Certified bond orders and charges of acenaphthylene in the Hubbard model

The molecule is C₁₂H₈, with the SMILES C1=Cc2cccc3cccc1c23. Its 12 carbons, numbered in that order, have one π orbital each, and the 14 bonds are 1–2–…–12, 1–11, 3–12 and 7–12. The Hamiltonian is H = −t Σ hᵢⱼ + U Σ nᵢ↑nᵢ↓, where hᵢⱼ = Σσ (c†ᵢσ cⱼσ + h.c.) hops along a bond. Here t = 1 and U = 1.5, so energies are in units of t.

Consider the lowest state of this finite lattice model with 12 π electrons and total spin S = Sᶻ = 0, or the equal mixture if there are several. We bound its expectation values of 12 local operators X, such as h₁₂, n₁₂, n₄↑n₄↓ and S₁·S₂. A bond's order is ⟨hᵢⱼ⟩/2.

Bounds are rounded outwards (lower ones down, upper ones up). Ratios and percentages come from the printed numbers.

The Hückel levels are −2.471, −1.688, −1.683, −1, −0.831, −0.638, 0.285, 1, 1.310, 1.432, 1.919 and 2.364, so 12 free electrons close a shell below a gap of 0.923. Atom by atom, the frontier orbitals are (0.51, 0.51, −0.19, −0.21, 0.05, 0.24, 0.10, 0.24, 0.05, −0.21, −0.19, −0.42) at −0.638 and (0.32, −0.32, −0.23, 0.39, 0.12, −0.42, 0, 0.42, −0.12, −0.39, 0.23, 0) at 0.285. A Lanczos vector of spin 0 over 853,776 determinants shows that the lowest singlet has ⟨H⟩ ≤ −12.5395, against −12.1050 for the best determinant found, a correlation energy of 0.4345. So that singlet's ⟨X⟩ lies between the least and greatest values over all moments that obey its ceiling on ⟨H⟩, make ⟨A†B⟩ a positive semidefinite matrix, and have ⟨A†Z⟩ = 0 for Z = Σnᵢ − 12 and the total Sᶻ and S⁺. They are also invariant under spin rotations and the symmetry (1↔2, 3↔11, 4↔10, 5↔9, 6↔8). A and B run over 1, cᵢσ, nᵢ, nᵢ↑nᵢ↓, cᵢ↑cᵢ↓ and the spins Sᵢ and the families below, together with adjoints, spin-rotated images and i ↔ j.

level | added | moments | ⟨H⟩ ≥ | room under the ceiling | room/correlation energy | seconds for all X
1 | nᵢ↓cᵢ↑ on the 12 atoms | 364 | −12.8786 | 0.3391 | 78% | 5.8
2 | Sᶻᵢcⱼ↑ + S⁻ᵢcⱼ↓ on the 14 bonds | 823 | −12.6960 | 0.1565 | 36% | 22
3 | c†ᵢσ cⱼσ′ and cᵢσ cⱼσ′ on the 14 bonds | 1334 | −12.6888 | 0.1493 | 34% | 72
4 | stationarity conditions, ⟨[H, A†B]⟩ = 0, true of any eigenstate, for A and B of the form cᵢ↑ or nᵢ↓cᵢ↑ | 1417 | −12.6867 | 0.1472 | 34% | 93

Each end of each interval on ⟨X⟩ has its own verified certificate.

X | free electrons | level 1 | level 2 | level 3 | level 4 | symmetry-averaged trial state
h₁₂ | 1.591 | [0.61, 1.89] | [1.03, 1.82] | [1.049, 1.809] | [1.193, 1.687] | 1.560
h₁,₁₁ | 0.919 | [0.38, 1.44] | [0.52, 1.25] | [0.533, 1.240] | [0.685, 1.100] | 0.852
h₃₄ | 1.261 | [0.67, 1.58] | [0.90, 1.50] | [0.918, 1.488] | [1.050, 1.364] | 1.263
h₃,₁₂ | 1.029 | [0.54, 1.28] | [0.71, 1.21] | [0.726, 1.203] | [0.834, 1.096] | 1.003
h₄₅ | 1.266 | [0.73, 1.64] | [0.89, 1.51] | [0.904, 1.503] | [1.033, 1.368] | 1.210
h₁₂ − h₁,₁₁ | 0.672 | [−0.70, 1.47] | [−0.15, 1.26] | [−0.120, 1.243] | [0.136, 0.976] | 0.708
n₄ | 0.909 | [0.66, 1.26] | [0.75, 1.16] | [0.753, 1.150] | [0.886, 1.020] | 0.946
n₁₂ | 1.095 | [0.62, 1.46] | [0.77, 1.35] | [0.783, 1.338] | [0.943, 1.158] | 1.068
n₄↑n₄↓ | 0.207 | [0.02, 0.35] | [0.06, 0.29] | [0.068, 0.283] | [0.117, 0.225] | 0.173
n₁₂↑n₁₂↓ | 0.300 | [0.00, 0.52] | [0.07, 0.43] | [0.083, 0.423] | [0.143, 0.325] | 0.247
S₁·S₂ | −0.237 | [−0.67, 0.67] | [−0.51, −0.12] | [−0.502, −0.130] | [−0.426, −0.178] | −0.332
S₁·S₁₁ | −0.079 | [−0.60, 0.60] | [−0.27, 0.01] | [−0.253, 0.004] | [−0.233, −0.006] | −0.088

Level 4 proves that bond 1–2 has a higher order than 1–11. No level proves that the interaction lowers ⟨n₄↑n₄↓⟩, that the interaction lowers ⟨S₁·S₂⟩, that atom 12 has a negative π charge or that atom 4 has a positive π charge, as in the trial state. Subtracting level 4's intervals of h₁₂ and h₁,₁₁ would give [0.093, 1.002], 1.08 times as wide as bounding the difference itself. Stationarity narrows the intervals by 12% for S₁·S₁₁ up to 66% for n₄.

A worse trial state raises the ceiling. At level 3 the interval for h₁,₁₁ then grows like this:

ceiling raised by | room | interval | width/√room
0 | 0.1493 | [0.533, 1.240] | 1.8
0.1 | 0.2493 | [0.426, 1.334] | 1.8
0.4 | 0.5493 | [0.195, 1.523] | 1.8
2 | 2.1493 | [−0.491, 1.927] | 1.6

From the first row to the third, the width goes as the room to the power 0.48, near the ½ expected if the least energy at fixed ⟨X⟩ is quadratic in ⟨X⟩.